A bulk donor with Weyl spin–orbit coupling, in a Zeeman field

In effective atomic units, H = ½p² + 1.5σ·p − 0.2σ_z − 1/r, with Pauli matrices σ. Enclose E, the second level with J_z = L_z + σ_z/2 = 1/2, in the 3D continuum.

Bounds are rounded outwards (lower ones down, upper ones up). Gaps and percentages come from the printed numbers.

Without the attraction, H₀ has the lowest band ½p² − √((1.5p_x)² + (1.5p_y)² + (1.5p_z − 0.2)²). At its minimum the spin lies along the field, and the energy is E₀ = −1.5²/2 − 0.2 = −1.325.

Giving 0.125p² to the attraction puts its second level in this sector, n = 2, at −0.125/0.25. Then the band of H₀ − 0.125p² starts at −1.5²/1.5 − 0.2 = −1.7. Together, E ≥ −2.2000.

To prove E ≥ ε, show that H − ε has at most one negative eigenvalue. For a share t of the kinetic energy, write H − ε = [t(p² + λ²)/2 − 1/r] + W. The bracket is diagonal in the Sturmians, which are Coulomb functions with the common exponent λ and ⟨1/r⟩ = 1, here times i^ℓ. Its entries are tλn − 1, with n = radial nodes + ℓ + 1, so only the first few are negative. If W ≥ 0, then W ≥ WP(PWP)⁻¹PW for any projector P (Aronszajn), and with P on a few Sturmians that leaves a finite matrix.

Now P takes all Sturmians with n ≤ N. The upper bound is Rayleigh–Ritz's in the same shells, with its own λ, and both are checked in interval arithmetic.
N | functions | λ | t | lower | upper | gap/binding | seconds, given λ
2 | 4 | 1.9 | 0.22 | −2.04 | −0.3 | 4.0 | 0.009
3 | 9 | 1.9 | 0.18 | −1.90 | −1.61 | 0.66 | 0.01
5 | 25 | 1.9 | 0.148 | −1.791 | −1.741 | 0.11 | 0.01
7 | 49 | 1.9 | 0.14 | −1.7667 | −1.7595 | 0.016 | 0.01
10 | 100 | 1.9 | 0.14 | −1.76276 | −1.76244 | 7.3e-4 | 0.02
14 | 196 | 1.9 | 0.14 | −1.7625984 | −1.7625938 | 1.1e-5 | 0.04
20 | 400 | 1.9 | 0.14 | −1.7625961870 | −1.7625961802 | 1.6e-8 | 0.2
The binding energy obeys 0.4375961802 ≤ E₀ − E ≤ 0.4375961870, and relative gaps use its lower end. The earlier lower bound falls short of the best upper one by 99.96% (shared kinetic energy).

Keeping only the lowest angular momenta, at N = 14 and the same λ, with t searched afresh:
max ℓ | its weight in ψ at N = 20 (uncertified) | lower | upper
0 | 0.0127 | −2.23 | −0.3
1 | 0.4153 | −1.98 | −1.52
2 | 0.4723 | −1.829 | −1.722
3 | 0.0909 | −1.7688 | −1.7584
4 | 0.0083 | −1.76289 | −1.76228

The best Ritz function's moments (uncertified) are ⟨1/r⟩ ≈ 0.690, ⟨r⟩ ≈ 1.76, ⟨σ·p⟩ ≈ −1.77 and ⟨σ_z⟩ ≈ 0.463.

Other levels, bounded the same way:
sector | level | lower | upper | level − E ≥ | ≤
J_z = −1/2 | 1 | −2.21434 | −2.21433 | −0.45175 | −0.45173
J_z = 3/2 | 1 | −1.78713 | −1.78712 | −0.02454 | −0.02452
J_z = −3/2 | 1 | −1.70264 | −1.70263 | 0.05995 | 0.05997
J_z = 1/2 | 1 | −2.38535 | −2.38534 | −0.62276 | −0.62274

Varying the Zeeman field:
Zeeman field | E₀ | binding at least | at most
0 | −1.125 | 0.58107 | 0.58108
0.1 | −1.225 | 0.49965 | 0.49966
0.2 | −1.325 | 0.43759 | 0.43760
0.4 | −1.525 | 0.35546 | 0.35547
0.8 | −1.925 | 0.27472 | 0.27473